Testing a bound from the variance for a particle on the 4-sphere

A particle on the unit 4-sphere has H = −∇² + V with V = −cos θ − cos²θ (ħ²/2m = 1), where θ is the angle from a pole. E₀ is its lowest energy. The ground state has no node, so work among functions of θ alone. Here ∇²ψ = ψ″ + 3ψ′ cot θ, with weight sin³θ. With c = cos θ ∈ [−1, 1], V = −c² − c. The state ψ = 1 + c has mean energy η and variance σ². Let C = η − σ²/4, which is Temple's formula with the free problem's first spacing. Prove or refute the claim E₀ ≥ C.

Bounds are rounded outwards (lower ones down, upper ones up), and in the proof C is rounded towards E₀. Gaps and percentages come from the rounded numbers as printed.

For ψ = 1 + c, Hψ = −c³ − 2c² + 3c. Averaging over the normalized measure, ⟨cⁿ⁺²⟩/⟨cⁿ⟩ = (n + 1)/(n + 5) and odd moments vanish, so ⟨c²⟩ = 1/5, ⟨c⁴⟩ = 3/35 and ⟨c⁶⟩ = 1/21. Then
  ‖ψ‖² = ⟨c² + 2c + 1⟩ = 1/5 + 1 = 6/5
  (ψ, Hψ) = ⟨−c⁴ − 3c³ + c² + 3c⟩ = −3/35 + 1/5 = 4/35
  ‖Hψ‖² = ⟨c⁶ + 4c⁵ − 2c⁴ − 12c³ + 9c²⟩ = 1/21 − 6/35 + 9/5 = 176/105
so η = (4/35)/(6/5) = 2/21 and σ² = (176/105)/(6/5) − (2/21)² = 68/49. So C = 2/21 − (68/49)/4 = −37/147 > −0.25171. Temple's inequality would need a proof that the rest of the spectrum in this sector lies above 2/21 + 4 = 86/21.

Take ψ = 1 + c/4, so that ψ′ = −(1/4) sin θ. Averaging over the normalized measure, ⟨cⁿ⁺²⟩/⟨cⁿ⟩ = (n + 1)/(n + 5) and odd moments vanish, so ⟨c²⟩ = 1/5 and ⟨c⁴⟩ = 3/35. Then
  norm = ⟨c²/16 + c/2 + 1⟩ = 1/80 + 1 = 81/80
  kinetic = ⟨−c²/16 + 1/16⟩ = −1/80 + 1/16 = 1/20
  potential = ⟨−c⁴/16 − 9c³/16 − 3c²/2 − c⟩ = −3/560 − 3/10 = −171/560
and E₀ ≤ (1/20 − 171/560)/(81/80) = −143/567 < −0.25220. That is less than C, so the claim is false.

A valid lower bound. For real W(θ), integrating ‖ψ′ + Wψ‖² by parts gives H = A†A + U, with A = d/dθ + W and U = V + div W − W², where div W = W′ + 3W cot θ. As A†A ≥ 0, E₀ ≥ inf U, and a number lies under U if the difference can be written with no negative term. With W = (bc + a) sin θ, U = b²c⁴ + 2abc³ + (a² − b² + 5b − 1)c² + (−2ab + 4a − 1)c − a² − b, and inf U is largest near a = 0.265 and b = 0.196. For W = (c/5 + 4/15) sin θ,
  div W = c² + 16c/15 − 1/5 and W² = −c⁴/25 − 8c³/75 − 7c²/225 + 8c/75 + 16/225
  U = c⁴/25 + 8c³/75 + 7c²/225 − c/25 − 61/225
  U + 139/500 = (c − 1/4)²[(c + 1)(c/25 + 13/150) + 373/97200] + (7/4860)(c − 37/40)² ≥ 0
so E₀ ≥ −139/500 = −0.278.

So −0.27800 ≤ E₀ ≤ −0.25220, a gap of 1.5% of the zero-point energy (1.74). Numerically (uncertified) E₀ ≈ −0.259771. On the same scale the lower bound misses it by 1.0%, and the upper by 0.44%. C ≈ −0.251701 lies above the numerical E₀ by 0.46% of that scale. The next level in this sector is near 3.58, against η ≈ 0.0952.